Two electrons in an oblate quantum dot

Two electrons in a trap with frequencies 1, 1 and 2 have the relative Hamiltonian H = p² + ¼[x² + y² + 4z²] + λ/r on ℝ³, in oscillator units, with λ = 4. E₁ ≤ E₂ ≤ … are its singlet levels that are odd in z, with angular momentum 1 about that axis.

Bounds, including ρ, are rounded outwards (lower ones down, upper ones up). Gaps come from the printed numbers.

At λ = 0, the levels 2(i + ½) + (j + 1), with i odd and j = 1, 3, …, begin with 5 at (1, 1), 7 at (1, 3), 9 at (1, 5), 9 at (3, 1) and 11 at (1, 7). The tangent 4/r ≥ 6/2.63 − 2r²/2.63³ takes 0.43977 off each squared trap frequency, leaving modes 1.8869 and 0.7485. So E₁ ≥ 6.608 from 2.2814 + 1.5 × 1.8869 + 2 × 0.7485 and E₂ ≥ 8.105 from 2.2814 + 1.5 × 1.8869 + 4 × 0.7485.

Trial functions are rᵏ Y(l, m = 1) exp(−0.35r²), with θ the angle from the z axis and |l| ≤ k ≤ D. H sends rᵏ to [l(l + 1) − k(k + 1)]rᵏ⁻² + λrᵏ⁻¹ + (1.4k + 2.1)rᵏ + (−0.24 + 0.75 cos²θ)rᵏ⁺², and between l = 2, 4 and 6, cos²θ has diagonal 3/7, 37/77, 27/55 and couplings √(8/147) and √(280/4719).

Levels rise with λ, and if Eₙ₊₁ ≥ ρ, a state with mean η < ρ and variance σ² proves Eₙ ≥ η − σ²/(ρ − η). So start from E₅ ≥ 11, and raise λ while the Ritz value of E₄ (D = 28) stays under that.
λ | Ritz values just below η | η − σ²/(ρ − η) | from here on
4 | 6.80, 8.58, 10.40 | 10.6277 − (3.1×10⁻¹¹)/(11 − 10.6277) | E₄ ≥ 10.627

At λ = 4, take ρ = 10.627. On the lowest three Ritz vectors, each negative eigenvalue μ of H − ρ against (H − ρ)² gives one of Lehmann's lower bounds ρ + 1/μ, from E₃ down. E₁'s gap is relative to its Coulomb shift 1.80.
D | functions | E₃ | E₂ | E₁ | σ² for E₁ | gap | time
4 | 4 | [7.94, 11.32] | [6.71, 9.43] | ≤ 6.884 | 0.32 | – | 7 ms
6 | 9 | [8.38, 10.72] | [6.79, 8.76] | ≤ 6.813 | 0.061 | – | 7 ms
8 | 16 | [8.58, 10.56] | [6.80, 8.62] | [4.86, 6.81] | 0.0075 | 108% | 10 ms
12 | 36 | [10.15, 10.41] | [8.5818, 8.5838] | [6.803084, 6.803098] | 4.9×10⁻⁵ | 0.00078% | 20 ms
16 | 64 | [10.3976, 10.4013] | [8.583453, 8.583465] | [6.803094202, 6.803094250] | 1.8×10⁻⁷ | 2.7×10⁻⁶% | 40 ms
For E₁ alone, ρ = 8.105 would have served too. E₁'s trial state has weights 0.8283, 0.1555, 0.0151, 0.0011 in l = 2, 4, 6, 8, and under 0.0001 in each other l.